Closing the window from above: KP at 4.45 Å (triplet), in 6-31G*

KP, with its nuclei 4.45 Å apart along z. We keep 6 electrons in 26 localized ROHF/6-31G* orbitals of the triplet, and freeze 28 core electrons. Filled in Hartree–Fock: 1 = σ(K–P), 2 = s(P). Half filled: 3 = px(P), 4 = py(P). Empty: 5 = sp(K), 6 = px(K), 7 = py(K), 8 = σ*(K–P). Outer (empty, and beyond the valence shells): 9–17 = s, px, py, pz, dxy, dyz, dz², dxz, dx²−y² on K; 18–26 = s, px, py, pz, dxy, dyz, dz², dxz, dx²−y² on P.

H is the Hamiltonian in these orbitals, defined by its integrals rounded to doubles, and E₀ is its lowest triplet energy, in this finite basis and not the continuum. Energies are in millihartree, measured from the Hartree–Fock energy, rounded to −939.77445 hartree. Hartree–Fock means the solution that our iterations reach, which need not be the lowest. Bounds are proved, rounding errors included, and other numbers are only computed. The bounds are rounded outwards, and the windows between them come from the printed numbers. A solve can stop short of its optimum, usually by under 0.1 millihartree, so two solves of the same program can differ slightly.

The energy of any triplet is an upper bound on E₀. There are C(26,4)·C(26,2) ≈ 4.9 million determinants with S_z = 1, so we use selected configuration interaction. It repeatedly adds the configurations with the largest second-order energy per determinant, and diagonalizes again. A configuration holds every determinant with given orbital occupations, so the spin can be made exact. We then round the coefficients to integers that keep it exact, and sum the density matrices in integer arithmetic.

To gauge the correlation, we look at some of the strongest pair excitations, which move both electrons of a filled orbital i to an empty one a. Each couples to Hartree–Fock by K = (ia|ia) and lies Δ above it, so mixing in that one alone changes the energy by Δ/2 − √(Δ²/4 + K²).
Pair excitations: σ(K–P) → σ*(K–P) has K = 50 and Δ = 334, which give −7.3; σ(K–P) → outer dz²(P) has K = 60 and Δ = 2026, which give −1.8; σ(K–P) → outer pz(P) has K = 41 and Δ = 1228, which give −1.4; s(P) → outer dz²(P) has K = 54 and Δ = 2403, which give −1.2; s(P) → outer dyz(P) has K = 52 and Δ = 2398, which give −1.1; σ(K–P) → outer dyz(P) has K = 48 and Δ = 2029, which give −1.1; s(P) → outer s(P) has K = 42 and Δ = 1623, which give −1.1.

How fast the energy converges depends on the orbitals, so we try several kinds at equal size, drop the worst as we go, and grow the rest. Canonical orbitals diagonalize the Fock matrix, and MP2 natural orbitals diagonalize MP2's density matrix, in both cases without mixing orbitals of different Hartree–Fock occupation. The plain natural orbitals diagonalize the whole one-electron density matrix from a rough solve of the lower-bound program in the row “T2′ in full” below. The atom-centred orbitals are the localized ones, but with those that are far from both full and empty recombined to lie on single atoms as nearly as they can. We first grow two or more small pilot states, from starting points that the rough solve suggests. In each kind of orbitals we then start from the configurations nearest the occupations of the most promising pilot. If those configurations hold more than one low state, we try up to five and keep the best. The correction is that of second-order perturbation theory, and is no bound. Where a second-order correction has too many terms to sum, we estimate it from a random sample of them.

With about 4,000 determinants:
orbitals | weight of the leading configuration | E₀ ≤ | correction | their sum
canonical | 0.56 | −108.49 | −3.65 | −112.14
MP2 natural | 0.60 | −109.97 | −2.06 | −112.03
natural | 0.65 | −110.85 | −1.80 | −112.65
localized | 0.56 | −109.72 | −2.49 | −112.21
atom-centred | 0.60 | −109.33 | −3.03 | −112.36

With about 20,000 determinants:
orbitals | weight of the leading configuration | E₀ ≤ | correction | their sum
canonical | 0.54 | −112.00 | −0.47 | −112.47
MP2 natural | 0.54 | −112.32 | −0.16 | −112.48
natural | 0.65 | −112.34 | −0.18 | −112.52
localized | 0.54 | −112.27 | −0.20 | −112.47
atom-centred | 0.60 | −112.27 | −0.20 | −112.47
We drop the canonical orbitals.

With about 80,000 determinants:
orbitals | weight of the leading configuration | E₀ ≤ | correction | their sum
MP2 natural | 0.54 | −112.50 | 0.00 | −112.50
natural | 0.65 | −112.50 | −0.01 | −112.51
localized | 0.54 | −112.49 | −0.01 | −112.50
atom-centred | 0.60 | −112.49 | −0.01 | −112.50

The best is −112.50, in MP2 natural orbitals. Extrapolating their last two energies linearly to zero correction suggests E₀ ≈ −112.50 − 0.00·0.18/0.16 = −112.50.

To see which configurations matter, we also grow a small state in the localized orbitals. It starts in the same way, but from the occupations of the best state in the last table. With about 25,000 determinants it gives E₀ ≤ −112.35, and second-order perturbation theory would lower its energy by 0.13. Here are some of its leading configurations, listing at most twelve double excitations, where ² marks two electrons.
configuration | weight
Hartree–Fock | 0.54
σ(K–P) → σ*(K–P) | 0.18
σ(K–P) → sp(K) | 0.10
σ(K–P)² → σ*(K–P)² | 0.051
s(P) → σ*(K–P) | 0.020
σ(K–P)² → sp(K), σ*(K–P) | 0.016
s(P) → sp(K) | 0.013
σ(K–P), s(P) → σ*(K–P)² | 0.0069
σ(K–P), s(P) → sp(K), σ*(K–P) | 0.0040
σ(K–P)² → σ*(K–P), outer pz(P) | 0.0029
σ(K–P) → outer pz(P) | 0.0029
σ(K–P), s(P) → σ*(K–P), outer dz²(P) | 0.0024
s(P) → outer dx²−y²(P) | 0.0024
By the number of electrons moved from their Hartree–Fock orbitals:
electrons moved | determinants | weight
0 | 1 | 0.5372
1 | 92 | 0.3251
2 | 2,300 | 0.1225
3 | 9,500 | 0.0130
4 | 11,000 | 0.0021
5 | 2,200 | 4.9×10⁻⁵
6 | 63 | 1.2×10⁻⁶

Only a lower bound can prove how near we are to E₀.

A lower bound L comes from a semidefinite program that writes H − L as a sum of squares, plus terms that vanish at this electron number and spin. The P, Q and G conditions supply the squares O†O in which O is a sum of terms a_p a_q (P), of terms a†_p a†_q (Q), or of terms a†_p a_q and a constant (G). The T2′ condition supplies (C + u)†(C + u) + (C + v)(C + v)†, whose three-body parts cancel. Here C is a sum of cubic terms a†_p a_q a_r, and u and v are sums of single annihilators. The T1 condition supplies C†C + CC† with C a sum of terms a_p a_q a_r. We take the state with S_z = S, and call cubic terms doublet or quartet as they change S_z by ½ or 3/2. The quartet part of T2′ has no u or v, so it is plain T2. The dual program minimizes the energy over one- and two-electron density matrices that give the vanishing terms a zero mean and no allowed square a negative one. No real state need have these relaxed density matrices. A square's mean is a quadratic form in its coefficients, so each condition says that this form's matrix has no negative eigenvalue. To write it, we normal-order the terms with respect to Hartree–Fock, and count distinct products of spin-orbital operators as orthonormal.

In the tables of lower bounds, each row adds its own conditions to P, Q and G. T2′ there means its doublet part. Before the bound comes the lowest eigenvalue of the added matrix at the relaxed density matrices of P, Q and G (in the last row, of T1 and the T2 quartet at those of T2′), in thousandths. A negative eigenvalue is a violation, and any above −0.05 is shown as 0.
conditions | T2′ triples | lowest eigenvalue | E₀ ≥ | window
P, Q and G alone | 0 | – | −130.95 | 18.45
T2 quartet | – | −5.3 | −125.69 | 13.19
T2′ in full | 17576 | −33.4 | −113.34 | 0.84
T2′, T1 and the T2 quartet | – | −0.1 | −113.34 | 0.84
So −113.34 ≤ E₀ ≤ −112.50. If the extrapolation is right, 0.00 of that window is the trial state's error and 0.84 the lower bound's.